The dipole moment μ_y of 2-furoic acid from energy bounds alone

2-Furoic acid, C₅H₄O₃, has the SMILES OC(=O)c1ccco1, whose order numbers its heavy atoms. It is held planar, with these (y, z) in Å: O1 (1.00, 2.32), C2 (−0.24, 1.76), O3 (−1.26, 2.41), C4 (−0.16, 0.30), C5 (0.90, −0.58), C6 (0.33, −1.88), C7 (−1.03, −1.70), O8 (−1.34, −0.39), H on O1 (0.86, 3.28). The other hydrogens lie on the outer bisectors, with C–H = 1.09 Å. Ĥ is the Coulomb Hamiltonian of 10 π electrons (48 more are frozen) in 8 orbitals: π₁² π₂² π₃² π₄² π₅² of Hartree–Fock (RHF) in cc-pVDZ, and the 3 virtual π combinations closest to the STO-3G space. Its rounded integrals define a finite-basis problem, not the continuum one. Energies are in mEh, with totals counted from E(RHF) = −416.276 Eh. The Fock levels are π₁ −664 (44% on O8), π₂ −617 (43% on O1), π₃ −483 (49% on O3), π₄ −414, π₅ −336 (36% on C4), π₆ 165, π₇ 296 (34% on C6) and π₈ 378 (27% on C4). Percentages are uncertified weights of orbitals on atoms and, below, of vectors in excitations i → a of the RHF determinant (only the largest are listed).

ψ is the lowest of 1176 ¹A′ states (in Cs), and A is the dipole moment μ_y, Σqy over all charges q, about the centre of nuclear charge (in D). Operators are projected on these states. Enclose ⟨A⟩ in ψ from the concavity of the lowest energy of Ĥ + λA, using a sharp floor under the second level and these trial states, found anew at each λ in fixed orbitals: configuration interaction truncated by excitation rank. Bounds are rounded outwards. Widths are taken from the printed bounds; other table entries, intermediate steps and diagnostics use unrounded values.

As exceptions, the worked example's bounds on ⟨A⟩, its δ, each λ* and ratios quoted in the text come from the printed numbers. The Ritz bound U is rounded up, and Temple's L down.

Shell by shell, RHF gives 0.603 (frozen electrons) + 2×2.332 (π₁) − 2×0.851 (π₂) + 2×0.376 (π₃) − 2×1.432 (π₄) + 2×0.436 (π₅) ≈ 2.32. A's spectrum lies between A₋ = −26.9 and A₊ = 29. With ψ as a trial state, the lowest ¹A′ level of Ĥ + λ(A − 2.3) obeys E₀(λ) ≤ E₀(0) + λ(⟨A⟩ − 2.3). So ⟨A⟩ is enclosed by a Ritz bound U ≥ E₀(0) and Temple's L = E − σ²/(β − E) ≤ E₀(±λ), where E and σ are a trial state's mean energy and spread. β is the second level (at λ = 0, 28% π₅ → π₆) rounded down, and is proved by an untimed Cholesky factorization after lifting the lowest state. λ is in mEh per D.

CISDT (466 functions) has U = −67.6. At λ = 20, L = −101.12 − 72.514²/(186 + 101.12) ≈ −119.5, so ⟨A⟩ ≥ 2.3 + (−119.5 + 67.6)/20 ≈ −0.3. At λ = −20, L = −91.65 − 62.199²/(202 + 91.65) ≈ −104.9, so ⟨A⟩ ≤ 2.3 + (−67.6 + 104.9)/20 ≈ 4.2.
λ | E | σ | β | L | ⟨A⟩
−100 | −793.2 | 115 | −625 | −872.6 | ≤ 10.4
−50 | −241.0 | 51.1 | 15 | −251.2 | ≤ 6.0
−20 | −91.7 | 62.2 | 202 | −104.9 | ≤ 4.2
−10 | −72.3 | 69.6 | 221 | −88.9 | ≤ 4.5
−5 | −68.2 | 72.3 | 224 | −86.1 | ≤ 6.0
0 | −67.7 | 74.2 | 223 | −86.6 | –
5 | −70.7 | 75.0 | 219 | −90.2 | ≥ −2.3
10 | −77.4 | 74.8 | 211 | −96.8 | ≥ −0.7
20 | −101.1 | 72.5 | 186 | −119.5 | ≥ −0.3
50 | −251.9 | 69.3 | 31 | −268.9 | ≥ −1.8
100 | −755.6 | 113 | −504 | −806.6 | ≥ −5.1

Summed over excited states, the uncertified curvature −E₀″(0) is χ = 2×4.34²/424 (29% π₄ → π₆) + 2×1.33²/523 (36% π₅ → π₈) + 2×1.97²/545 (27% π₄ → π₈) + 2×2.06²/556 (25% π₄ → π₈) + … ≈ 0.140. If the uncertainty δ = U − L(0) = 19.0 and χ stayed constant, ±λ would give a width of 2δ/λ + χλ, which is least, 4.6, at λ* = √(38.0/0.140) ≈ 16. Of the actual 4.5, rounding aside, about 63% comes from curvature, 29% from the errors of L and the rest from the error of U.

For each trial space, trying round λ in a range set by λ*, the excitation gap and A's spread, and with the width in units of 0.304, the distance from RHF's 2.324 to the uncertified true 2.020:
trial | dimension | ms each | δ | λ* | best λ tried | lower | upper | width
RHF | 1 | <0.1 | 280 | 63 | ±20 | −20 | 23 | 140
CISD | 136 | 1 | 21 | 17 | ±20 | −1.1 | 5.0 | 20
CISDT | 466 | 11 | 19 | 16 | ±20 | −0.3 | 4.2 | 15
CISDTQ | 901 | 76 | 0.46 | 2.6 | ±2 | 1.64 | 2.40 | 2.5
CISDTQ5 | 1126 | 150 | 0.34 | 2.2 | ±2 | 1.70 | 2.33 | 2.1

From CISDT to CISDTQ5, δ shrinks 56-fold and the width 7.1-fold. ⟨A⟩ is positive, as CISDTQ is the first to prove. Of the uncertified shift, −0.304, changes of occupation (chiefly π₄ −0.044, π₅ −0.074, π₆ +0.081, π₇ +0.054 and π₈ +0.041) supply 0.014. The other −0.318 is off-diagonal, A_pq times the density matrix, with its largest terms from π₂–π₃ (2×4.01×(−0.0168) ≈ −0.13), π₃–π₆ (2×1.73×(−0.0283) ≈ −0.098) and π₃–π₈ (2×1.48×(−0.0186) ≈ −0.055).

Varying C2–C4 (moving its two sides rigidly), with new orbitals, CISDTQ5 gives:
C2–C4 | RHF value | β − U | δ | λ | lower | upper
1.30 Å | 2.41 | 280 | 0.30 | ±2 | 1.78 | 2.37
1.46 Å | 2.32 | 294 | 0.34 | ±2 | 1.70 | 2.33
1.60 Å | 2.27 | 303 | 0.36 | ±2 | 1.66 | 2.30
1.80 Å | 2.22 | 311 | 0.37 | ±2 | 1.61 | 2.27